A bulk donor with Rashba coupling, in a Zeeman field

In effective atomic units, H = ½p² + 0.2(σ_xp_y − σ_yp_x) − ½σ_z − 1/r, with Pauli matrices σ. Enclose E, the second level with J_z = L_z + σ_z/2 = 1/2 and even parity in z, in the 3D continuum.

Bounds are rounded outwards (lower ones down, upper ones up). Gaps and percentages come from the printed numbers.

Without the attraction, H₀ has the lowest band ½p² − √((0.2p_y)² + (0.2p_x)² + 0.5²). At its minimum the spin lies along the field, and the energy is E₀ = −0.5.

Giving 0.46p² to the attraction puts its second level in this sector, n = 2, at −0.125/0.92. Then the band of H₀ − 0.46p² starts at −0.5. Together, E ≥ −0.6359.

To prove E ≥ ε, show that H − ε has at most one negative eigenvalue. For a share t of the kinetic energy, write H − ε = [t(p² + λ²)/2 − 1/r] + W. The bracket is diagonal in the Sturmians, which are Coulomb functions with the common exponent λ and ⟨1/r⟩ = 1. Its entries are tλn − 1, with n = radial nodes + ℓ + 1, so only the first few are negative. If W ≥ 0, then W ≥ WP(PWP)⁻¹PW for any projector P (Aronszajn), and with P on a few Sturmians that leaves a finite matrix.

Now P takes all Sturmians with n ≤ N. The upper bound is Rayleigh–Ritz's in the same shells, with its own λ, and both are checked in interval arithmetic.
N | functions | λ | t | lower | upper | gap/binding | seconds, given λ
2 | 3 | 0.55 | 0.9 | −0.6362 | −0.6250 | 0.086 | 0.009
3 | 6 | 0.65 | 0.62 | −0.6312 | −0.62958 | 0.012 | 0.009
5 | 15 | 0.65 | 0.61 | −0.630093 | −0.6300610 | 2.5e-4 | 0.009
7 | 28 | 0.8 | 0.406 | −0.63006920 | −0.63006863 | 4.4e-6 | 0.01
10 | 55 | 0.8 | 0.4 | −0.63006886661 | −0.63006886605 | 4.3e-9 | 0.01
The binding energy obeys 0.13006886605 ≤ E₀ − E ≤ 0.13006886661, and relative gaps use its lower end. The earlier lower bound falls short of the best upper one by 4.5% (shared kinetic energy).

Keeping only the lowest angular momenta, at N = 5 and the same λ, with t searched afresh:
max ℓ | its weight in ψ at N = 10 (uncertified) | lower | upper
0 | 0.9956 | −0.651 | −0.6249
1 | 0.0041 | −0.63020 | −0.630002
2 | 2.3e-4 | −0.630102 | −0.6300593
3 | 1.3e-6 | −0.630093 | −0.6300610

The best Ritz function's moments (uncertified) are ⟨1/r⟩ ≈ 0.258, ⟨r⟩ ≈ 5.77, ⟨σ_xp_y − σ_yp_x⟩ ≈ −0.0522 and ⟨σ_z⟩ ≈ 0.992.

Other levels, bounded the same way:
sector | level | lower | upper | level − E ≥ | ≤
J_z = −1/2, even in z | 1 | −0.63757 | −0.63756 | −0.00751 | −0.00749
J_z = 3/2, even in z | 1 | −0.63234 | −0.63233 | −0.00228 | −0.00226
J_z = −3/2, even in z | 1 | −0.55993 | −0.55992 | 0.07013 | 0.07015
J_z = 1/2, even in z | 1 | −1.01457 | −1.01454 | −0.38451 | −0.38447

Varying the Zeeman field:
Zeeman field | E₀ | binding at least | at most
0 | −0.02 | 0.13925 | 0.13926
0.25 | −0.25 | 0.13364 | 0.13365
0.5 | −0.5 | 0.13006 | 0.13007
1 | −1 | 0.12781 | 0.12782
2 | −2 | 0.12650 | 0.12651